Bounds on the spin states of ions of spin 1/2 and 3/2 joined by a ligand at 80°

The cluster has six orbitals and eight electrons, with model parameters in eV:
- ion A: orbital d₁ at ε = −1; U = 5
- ligand L: orbitals x and y at ε = −6; U = 3, J = 0.6
- ion B: orbitals d₁, d₂ and d₃ at ε = −7.8; U = 5, J = 0.8
Each atom has Σ εᵢnᵢ + U Σ nᵢ↑nᵢ↓, plus Kanamori's (U − 5J/2)nᵢnⱼ − 2J Sᵢ·Sⱼ + J(c†ᵢ↑c†ᵢ↓cⱼ↓cⱼ↑ + h.c.) for each pair of its orbitals. The hopping −t Σσ (c†ᵢσ cⱼσ + h.c.) has t = 0.77 for A(d₁)–L(x); t = −0.77 for B(d₁)–L(x); t = 0.92 for A(d₁)–L(y) and B(d₁)–L(y); t = 0.1 for A(d₁)–B(d₁).

E(S) is this finite model's lowest energy with total spin S, measured from −28.6 eV, the rounded minimum without hopping. Which spin is lowest, and how much of the Hilbert space does a proof need?

Bounds are rounded outwards (lower ones down, upper ones up, after a tiny safety margin that can shift even round values). Differences and percentages come from the printed numbers.

Write n(s) for an atom with n electrons and spin s. The atomic multiplets used below are
- A: 0(0) at 0; 1(1/2) at −1; 2(0) at 3
- L: 2(1) at −10.8; 2(0) at −9.6 and −8.4; 3(1/2) at −12; 4(0) at −12
- B: 2(1) at −13; 3(3/2) at −15.6; 3(1/2) at −13.2; 4(1) at −11.6; 4(0) at −10

Sort the states of spin S into classes by the multiplet on each atom. If a state's parts have lengths xₖ, then ⟨H⟩ ≥ Σ fₖxₖ² − 2Σ τₖₗxₖxₗ, where fₖ is class k's atomic energy and τₖₗ, for l < k, is the norm of the hopping between two classes. So this comparison matrix's lowest eigenvalue bounds E(S) from below. H also conserves the parity of the electron count in each of {A(d₁), L(x), L(y), B(d₁)}, B(d₂) and B(d₃), so each parity sector can have its own matrix, and E(S) is at least the least of their bounds. Numerically a lowest state lies in (even, odd, odd) for S = 1 and 2. There the matrix has 12 classes for S = 1 and four classes for S = 2.

class | A L B | f | τ to earlier rows, S = 1 | τ to earlier rows, S = 2 | x² at the bound, S = 2 | true weight
1 | 1(1/2) 4(0) 3(3/2) | 0 | – | – | 0.861 | 0.865
2 | 1(1/2) 4(0) 3(1/2) | 2.4 | – | no such state | – | –
3 | 1(1/2) 3(1/2) 4(1) | 4 | 1.20 to 1, 1.20 to 2 | 1.20 to 1 | 0.068 | 0.066
4 | 2(0) 3(1/2) 3(3/2) | 4 | 1.20 to 1, 0.100 to 3 | 1.20 to 1, 0.100 to 3 | 0.067 | 0.065
5 | 0(0) 4(0) 4(1) | 5 | 0.115 to 1, 0.0817 to 2, 1.70 to 3 | no such state | – | –
6 | 1(1/2) 3(1/2) 4(0) | 5.6 | 1.20 to 2 | no such state | – | –
7 | 2(0) 3(1/2) 3(1/2) | 6.4 | 1.20 to 2, 0.100 to 3, 0.100 to 6 | no such state | – | –
8 | 2(0) 4(0) 2(1) | 6.6 | 0.115 to 1, 0.0817 to 2, 1.39 to 4, 0.980 to 7 | no such state | – | –
9 | 2(0) 2(1) 4(1) | 9.2 | 1.20 to 3, 0.693 to 4, 0.980 to 7 | 1.20 to 3, 1.20 to 4 | 0.004 | 0.004
10 | 2(0) 2(0) 4(1) | 10.4 | 1.20 to 3, 0.980 to 4, 0.693 to 7 | no such state | – | –
11 | 2(0) 2(1) 4(0) | 10.8 | 1.20 to 6, 1.20 to 7 | no such state | – | –
12 | 2(0) 2(0) 4(1) | 11.6 | 1.20 to 3, 0.980 to 4, 0.693 to 7 | no such state | – | –

With their entries unrounded, the matrices' lowest eigenvalues are at least −0.8903 and −0.6725. Next, keep all states below a cut in f. Alone they give an upper bound. Keeping their coupling to the rest, whose own block is replaced by floors from its comparison matrix, gives a lower bound. For S = 2 the cuts keep 1, 1, 9, 12 and 15 of 15 states. The last row is a verified diagonalization, and the others took 0.2 s in all.

method | E(1) | E(2)
classes by charge alone | ≥ −1.1767 | ≥ −0.6808
classes by multiplet | ≥ −1.0075 | ≥ −0.6808
classes by multiplet and parity | ≥ −0.8903 | ≥ −0.6725
cut at 1 eV | [−0.891, 0.001] | [−0.673, 0.001]
cut at 3 eV | [−0.891, 0.001] | [−0.673, 0.001]
cut at 6 eV | [−0.6599, −0.6227] | [−0.6604, −0.6250]
cut at 10 eV | [−0.6569, −0.6352] | [−0.6604, −0.6603]
cut at 16 eV | [−0.6569, −0.6568] | [−0.6604, −0.6603]
all states | [−0.65683, −0.65682] | [−0.66033, −0.66032]

For S = 2 the multiplet bound in the sector shown misses the last row's upper end by 0.01218 eV, or 1.8% of |E(2)|, which measures the gain from hopping. Making the true state's couplings between classes all negative changes nothing, so the slack comes from its parts not attaining the norms and floors. The ground state is a quintet, as the same diagonalization puts the spins not shown at or above 1.297 eV, and the triplet is 3.49 to 3.51 meV higher. Given its upper bound, the rows down to the cut at 6 eV already exclude the other spin shown. Comparing the bounds by multiplet and parity with each other would wrongly favour S = 1.

With every hopping scaled, the bound by multiplet and parity and a numerical eigenvector give these brackets.

factor | E(1) | E(2) | width/|E(2)|
0.25 | [−0.0467, −0.0448] | [−0.04498, −0.04473] | 0.56%
0.5 | [−0.196, −0.175] | [−0.1777, −0.1758] | 1.1%
1.5 | [−2.172, −1.353] | [−1.398, −1.365] | 2.4%
2 | [−3.831, −2.193] | [−2.272, −2.213] | 2.7%